Completing the square for a well between two plateaus

(a) A particle on the line has H = −d²/dx² + V with V = 12 tanh⁴x + (1/2) tanh³x (ħ²/2m = 1). E₀ is its lowest energy. Bound E₀ from below by factorizing H, and from above by a trial state.
(b) As in (a), with V = 12 tanh⁴x + tanh³x.
(c) As in (a), with V = 12 tanh⁴x + 4 tanh³x.

Bounds are rounded outwards (lower ones down, upper ones up). Gaps, and the percentages by which bounds miss, come from the rounded numbers as printed.

(a) Put t = tanh x ∈ (−1, 1), so that t′ = 1 − t² and V = 12t⁴ + t³/2, which tends to 23/2 on the left and 25/2 on the right.

For real W(x), integrating ‖ψ′ + Wψ‖² by parts gives H = A†A + U, with A = d/dx + W and U = V + W′ − W². As A†A ≥ 0, E₀ ≥ inf U, and a number lies under U if the difference can be written with no negative term.

With W = at, U = 12t⁴ + t³/2 − (a² + a)t² + a, and inf U is largest near a = 1.78. For W = 2t,
  W′ = 2 − 2t² and W² = 4t²
  U = 12t⁴ + t³/2 − 6t² + 2
  U − 7/6 = 12t⁴ + t³/2 − 6t² + 5/6 = (t − 1/2)²[12(t + 25/48)² + 5/1344] + (27/112)(t + 5/18)² ≥ 0
so E₀ ≥ 7/6 > 1.166.

Upper bound. The mean energy of any trial state is at least E₀. Take ψ = φ = (sech x)^(5/2), so that ψ′/φ = −5t/2. Averaging over the normalized φ², (n + 5)⟨tⁿ⁺¹⟩ = n⟨tⁿ⁻¹⟩, so ⟨t²⟩ = 1/6, ⟨t³⟩ = 0 and ⟨t⁴⟩ = 1/16. Then
  kinetic = ⟨25t²/4⟩ = 25/24
  potential = ⟨12t⁴ + t³/2⟩ = 3/4
and E₀ ≤ 25/24 + 3/4 = 43/24 < 1.792.

So 1.166 ≤ E₀ ≤ 1.792, a gap of 35% of the zero-point energy. Numerically (uncertified) E₀ ≈ 1.7691. On the same scale the lower bound misses it by 34%, and the upper by 1.3%. In the numerical state, ⟨A†A⟩ makes up 6% of E₀ − 7/6 and ⟨U − 7/6⟩ the other 94%.

(b) Put t = tanh x ∈ (−1, 1), so that t′ = 1 − t² and V = 12t⁴ + t³, which tends to 11 on the left and 13 on the right.

With W = at, U = 12t⁴ + t³ − (a² + a)t² + a, and inf U is largest near a = 1.72. For W = 2t,
  W′ = 2 − 2t² and W² = 4t²
  U = 12t⁴ + t³ − 6t² + 2
  U − 17/16 = 12t⁴ + t³ − 6t² + 15/16 = (t − 1/2)²[12(t + 13/24)² + 7/240] + (9/20)(t + 1/3)² ≥ 0
so E₀ ≥ 17/16 > 1.06.

Upper bound. Take ψ = φ = (sech x)^(7/3), so that ψ′/φ = −7t/3. Averaging over the normalized φ², (n + 14/3)⟨tⁿ⁺¹⟩ = n⟨tⁿ⁻¹⟩, so ⟨t²⟩ = 3/17, ⟨t³⟩ = 0 and ⟨t⁴⟩ = 27/391. Then
  kinetic = ⟨49t²/9⟩ = 49/51
  potential = ⟨12t⁴ + t³⟩ = 324/391
and E₀ ≤ 49/51 + 324/391 = 2099/1173 < 1.79.

So 1.06 ≤ E₀ ≤ 1.79, a gap of 41% of the zero-point energy (1.76). Numerically (uncertified) E₀ ≈ 1.764. On the same scale the lower bound misses it by 40%, and the upper by 1.5%. In the numerical state, ⟨A†A⟩ makes up 6% of E₀ − 17/16 and ⟨U − 17/16⟩ the other 94%.

(c) Put t = tanh x ∈ (−1, 1), so that t′ = 1 − t² and V = 12t⁴ + 4t³, which tends to 8 on the left and 16 on the right.

With W = at, U = 12t⁴ + 4t³ − (a² + a)t² + a, and inf U is largest near a = 1.38. For W = t,
  W′ = 1 − t² and W² = t²
  U = 12t⁴ + 4t³ − 2t² + 1
  U − 2/3 = 12t⁴ + 4t³ − 2t² + 1/3 = 12(t² + t/6 − 1/8)² + (2/3)(t + 3/8)² + 5/96 ≥ 0
so E₀ ≥ 2/3 > 0.666.

With W = bt³ + at, U = −b²t⁶ + (−2ab − 3b + 12)t⁴ + 4t³ + (−a² − a + 3b)t² + a, and inf U is largest near a = 1.29 and b = 1.30. For W = 5t³/4 + 5t/4,
  W′ = −15t⁴/4 + 5t²/2 + 5/4 and W² = 25t⁶/16 + 25t⁴/8 + 25t²/16
  U = −25t⁶/16 + 41t⁴/8 + 4t³ + 15t²/16 + 5/4
  U − 5/4 = −25t⁶/16 + 41t⁴/8 + 4t³ + 15t²/16 = t²(t + 1/3)²(t + 1)(125/48 − 25t/16) + 2t²(t + 29/54)² + 52t²/729 ≥ 0
so E₀ ≥ 5/4 = 1.25.

With W = kt³ + bt + a, U = −k²t⁶ + (−2bk − 3k + 12)t⁴ + (4 − 2ak)t³ + (−b² − b + 3k)t² − 2abt + b − a², and inf U is largest near a = 0.183, b = 1.58 and k = 1.14. For W = 7t³/6 + 19t/12 + 5/24,
  W′ = −7t⁴/2 + 23t²/12 + 19/12 and W² = 49t⁶/36 + 133t⁴/36 + 35t³/72 + 361t²/144 + 95t/144 + 25/576
  U = −49t⁶/36 + 173t⁴/36 + 253t³/72 − 85t²/144 − 95t/144 + 887/576
  U − 7/5 = (t − 1/4)²[(t + 3/4)²[(t + 1)(49/18 − 49t/36) + 53/96] + (89t/576 + 1837/9216)] + (9113/737280 − 67t/18432) ≥ 0
so E₀ ≥ 7/5 = 1.4.

Upper bound. Take ψ = φ = e^(−x/4) (sech x)^(9/4), so that ψ′/φ = −9t/4 − 1/4. Averaging over the normalized φ², (n + 9/2)⟨tⁿ⁺¹⟩ = n⟨tⁿ⁻¹⟩ − (1/2)⟨tⁿ⟩, so ⟨t⟩ = −1/9, ⟨t²⟩ = 19/99, ⟨t³⟩ = −7/143 and ⟨t⁴⟩ = 103/1287. Then
  kinetic = ⟨81t²/16 + 9t/8 + 1/16⟩ = 171/176 − 1/8 + 1/16 = 10/11
  potential = ⟨12t⁴ + 4t³⟩ = 412/429 − 28/143 = 328/429
and E₀ ≤ 10/11 + 328/429 = 718/429 < 1.674.

So 1.400 ≤ E₀ ≤ 1.674, a gap of 17% of the zero-point energy (1.66). Numerically (uncertified) E₀ ≈ 1.6458. On the same scale the lower bounds 0.666, 1.250 and 1.400 miss it by 59%, 24% and 15%, and the upper by 1.7%. In the numerical state, and for the last W, ⟨A†A⟩ makes up 9% of E₀ − 7/5 and ⟨U − 7/5⟩ the other 91%.